Ground state of a quantum graph with one independent loop and five Dirichlet ends

The wires are AB, AC, BD, CD, CE, CF, FG, FH, AO, BO, DO, EO, EO of length 1. On each, the Hamiltonian is −d²/dx². At an end marked O, ψ = 0. At the vertices A to H, ψ is continuous and its outgoing slopes add up to zero. Bound the lowest level λ₁.

Bounds are rounded outwards (lower ones down, upper ones up), and the tabulated energies are rounded up. Gaps come from the printed bounds.

The total length is 13, and cutting CF, FG or FH would isolate a part from O, so rearrangement onto an interval with one free end gives λ₁ ≥ π²/676 ≥ 0.0146.

The torsion function w solves −w″ = 1. Its vertex values, named after the vertices, obey Σ(own − neighbour's)/ℓ = Σℓ/2, summed over a vertex's wires, of lengths ℓ:

6A − 2B − 2C = 3
−2A + 6B − 2D = 3
−A + 4C − D − E − F = 2
−2B − 2C + 6D = 3
−2C + 6E = 3
−2C + 6F − 2G − 2H = 3
−2F + 2G = 1
−2F + 2H = 1

So (A, B, C, D, E, F, G, H) = (93, 81, 141, 93, 66, 236, 255, 255)/38.

wire | ℓ | w, with x from the first end | maximum | ∫w | ∫w²
AB | 1 | 93/38 + 7x/38 − x²/2 | 2.464 at x = 7/38 | 2.373 | 5.64
AC | 1 | 93/38 + 67x/38 − x²/2 | 141/38 at C | 3.162 | 10.13
BD | 1 | 81/38 + 31x/38 − x²/2 | 2.464 at x = 31/38 | 2.373 | 5.64
CD | 1 | 141/38 − 29x/38 − x²/2 | 141/38 at C | 3.162 | 10.13
CE | 1 | 141/38 − 28x/19 − x²/2 | 141/38 at C | 2.807 | 8.21
CF | 1 | 141/38 + 3x − x²/2 | 118/19 at F | 5.044 | 25.96
FG | 1 | 118/19 + x − x²/2 | 255/38 at G | 6.544 | 42.84
FH | 1 | 118/19 + x − x²/2 | 255/38 at H | 6.544 | 42.84
AO | 1 | 93/38 − 37x/19 − x²/2 | 93/38 at A | 1.307 | 2.21
BO | 1 | 81/38 − 31x/19 − x²/2 | 81/38 at B | 1.149 | 1.70
DO | 1 | 93/38 − 37x/19 − x²/2 | 93/38 at D | 1.307 | 2.21
EO | 1 | 33/19 − 47x/38 − x²/2 | 33/19 at E | 0.952 | 1.16
EO | 1 | 33/19 − 47x/38 − x²/2 | 33/19 at E | 0.952 | 1.16

For a positive function, the least value of −w″/w is a lower bound (Barta), so λ₁ ≥ 1/max w ≥ 0.1490. As a trial state, w gives λ₁ ≤ ∫w/∫w² ≈ 37.68/159.8, at most 0.2358.

A bound on λ₂ comes from the trace of the Green function. Between vertices it is the inverse R of the conductance matrix, and 114R has the lower triangle

A: 55
B: 24 54
C: 27 18 63
D: 17 24 27 55
E: 9 6 21 9 45
F: 27 18 63 27 21 177
G: 27 18 63 27 21 177 291
H: 27 18 63 27 21 177 177 291

Setting ψ = 0 at all vertices lowers no level, and reduces Σ1/λₙ by T = Σℓ(Rᵤᵤ + Rᵤᵥ + Rᵥᵥ)/3 = (133 + 145 + 133 + 145 + 129 + 303 + 645 + 645 + 55 + 54 + 55 + 45 + 45)/342 = 422/57. It leaves the lowest levels π² and π². So 1/λ₁ ≤ T + 1/π², or λ₁ ≥ 0.1332, and 1/λ₂ ≤ T + 2/π² − 1/0.2358, or λ₂ ≥ 0.297.

With more digits, the energy of w is 37.675/159.84 ≈ 0.2357, and its variance is 13/159.84 − 0.2357² ≈ 0.0258. Temple's bound is 0.2357 − 0.0258/(0.297 − 0.2357), which leaves nothing. Each further step solves −v″ = w and replaces w by v. The table gives its energy and variance, and Temple's bound both with λ₂ ≥ 0.297 and with λ₂ ≥ 0.825, which an exact count of levels proves.

step | upper | variance | lower, with 0.297 | with 0.825 | smaller gap/upper | time so far
1 | 0.23571 | 0.0258 | no bound | 0.1919 | 19% | <1 ms
2 | 0.2126 | 0.000968 | 0.2011 | 0.2110 | 0.75% | 2 ms
3 | 0.2111442 | 6.22×10⁻⁵ | 0.21041 | 0.21104 | 0.049% | 3 ms
4 | 0.21104962 | 4.06×10⁻⁶ | 0.2110023 | 0.2110430 | 0.0031% | 5 ms